An electron and two charges in a hard spheroid

Let r₁ and r₂ be the distances from z = −0.25 and z = 0.25 on the axis. An electron is kept to r₁ + r₂ < 1.5, with ψ = 0 on the boundary and H = −½∇² + 1/r₁ − 1/r₂, in effective atomic units. Enclose E, the lowest level with L_z = 2, in the 3D continuum.

Bounds are rounded outwards (lower ones down, upper ones up), as are the least and greatest ratios before they are added. Gaps come from the printed numbers.

Removing the wall and the repulsion gives E ≥ −1/18.

With ξ, η = (r₁ ± r₂)/0.5 and ψ = (x + iy)² f(ξ)g(η), 2r₁r₂(H − ε)ψ/ψ = α(ξ) + β(η), where
  αf = (1 − ξ²)f″ − 6ξf′ − 0.125εξ²f,
  βg = (η² − 1)g″ + 6ηg′ + (0.125εη² − η)g.
For positive f and g that vanish at the wall, min α + min β ≥ 0 proves E ≥ ε, and max α + max β ≤ 0 proves E ≤ ε, since (H − ε)ψ/ψ then has one sign (Barta). Put ξ = 1 + 2t in f and η = 1 − 2t in g, with derivatives in t from now on. When a quotient's numerator and denominator are expanded in t^j(1 − t)^(n − j), it is a weighted mean of the ratios of their coefficients.

At ε = 31:
  αf = −(t + t²)f″ − (3 + 6t)f′ − (3.875 + 15.5t + 15.5t²)f, and a finite α needs f″(1) = −(9/2)f′(1),
  f = (1 − t)(13 − 4t − 11t² + 7t³ − t⁴) = 13 − 17t − 7t² + 18t³ − 8t⁴ + t⁵,
  α = (0.625 + 23t − 59.875t² + 2.375t³ + (927/8)t⁴ − 93t⁵ + 15.5t⁶)/(13 − 4t − 11t² + 7t³ − t⁴),
  with ratios 0.625/13 ≈ 0.048, 26.75/74 ≈ 0.361, 64.5/164 ≈ 0.393, 5.375/183 ≈ 0.029, 3.125/109 ≈ 0.029, 25.125/33 ≈ 0.761, 4.5/4 ≈ 1.125.
  βg = −(t − t²)g″ − (3 − 6t)g′ + (2.875 − 13.5t + 15.5t²)g,
  g = 3 + 2t − 4t² + t³,
  β = (2.625 + 9.25t − 63t² + (895/8)t³ − 75.5t⁴ + 15.5t⁵)/(3 + 2t − 4t² + t³),
  with ratios 2.625/3 ≈ 0.875, 22.375/17 ≈ 1.316, 0.25/34 ≈ 0.007, 4.625/31 ≈ 0.149, 9.375/13 ≈ 0.721, 0.75/2 ≈ 0.375.
Since 0.02 + 0.00 > 0, E ≥ 31.

At ε = 34:
  αf = −(t + t²)f″ − (3 + 6t)f′ − (4.25 + 17t + 17t²)f,
  f = (1 − t)(23 − 29t² + 16t³ − 2t⁴) = 23 − 23t − 29t² + 45t³ − 18t⁴ + 2t⁵,
  α = (−28.75 + 48t − 97.75t² − 53t³ + 329.5t⁴ − 238t⁵ + 34t⁶)/(23 − 29t² + 16t³ − 2t⁴),
  with ratios −28.75/23 ≈ −1.250, −124.5/138 ≈ −0.902, −289/316 ≈ −0.915, −539/360 ≈ −1.497, −367.25/217 ≈ −1.692, −61.5/66 ≈ −0.932, −6/8 ≈ −0.750.
  βg = −(t − t²)g″ − (3 − 6t)g′ + (3.25 − 15t + 17t²)g,
  g = 7 + 6t − 7t² − 4t³ + 3t⁴,
  β = (4.75 + 6.5t − 31.75t² + 26t³ + 58.75t⁴ − 113t⁵ + 51t⁶)/(7 + 6t − 7t² − 4t³ + 3t⁴),
  with ratios 4.75/7 ≈ 0.679, 35/48 ≈ 0.729, 72/128 ≈ 0.563, 59/168 ≈ 0.351, 82.5/114 ≈ 0.724, 16.5/38 ≈ 0.434, 2.25/5 ≈ 0.450.
Since −0.75 + 0.73 < 0, E ≤ 34.

Polynomials fitted to flatten α and β do better, and are checked exactly. Numerical solutions guide the fits and each ε. The ranges are taken at ε ≈ E, and gaps are relative to the rise 32.7 above the free level for charge 1. Degree 3 gave no enclosure.
degree | range of α | range of β | lower | upper | relative gap | seconds
2 | 12 | 0.66 | 30 | 59 | 0.89 | 0.1
4 | 0.54 | 0.028 | 32.0 | 33.3 | 0.040 | 0.1
6 | 0.012 | 5.9e-4 | 32.632 | 32.660 | 8.6e-4 | 0.1
8 | 1.7e-4 | 7.4e-6 | 32.64548 | 32.64587 | 1.2e-5 | 0.2
11 | 1.9e-7 | 7.2e-9 | 32.64567469 | 32.64567512 | 1.3e-8 | 0.2
15 | 6.6e-11 | 1.3e-13 | 32.64567490110 | 32.64567490126 | 4.9e-12 | 0.3
α and β approach the separation constants −0.5339 and 0.5339 (uncertified).

Scaling the wall and both foci together:
focus's z | lower | upper
0.175 | 66.665434 | 66.665435
0.225 | 40.312677 | 40.312678
0.25 | 32.645674 | 32.645675
0.35 | 16.636393 | 16.636394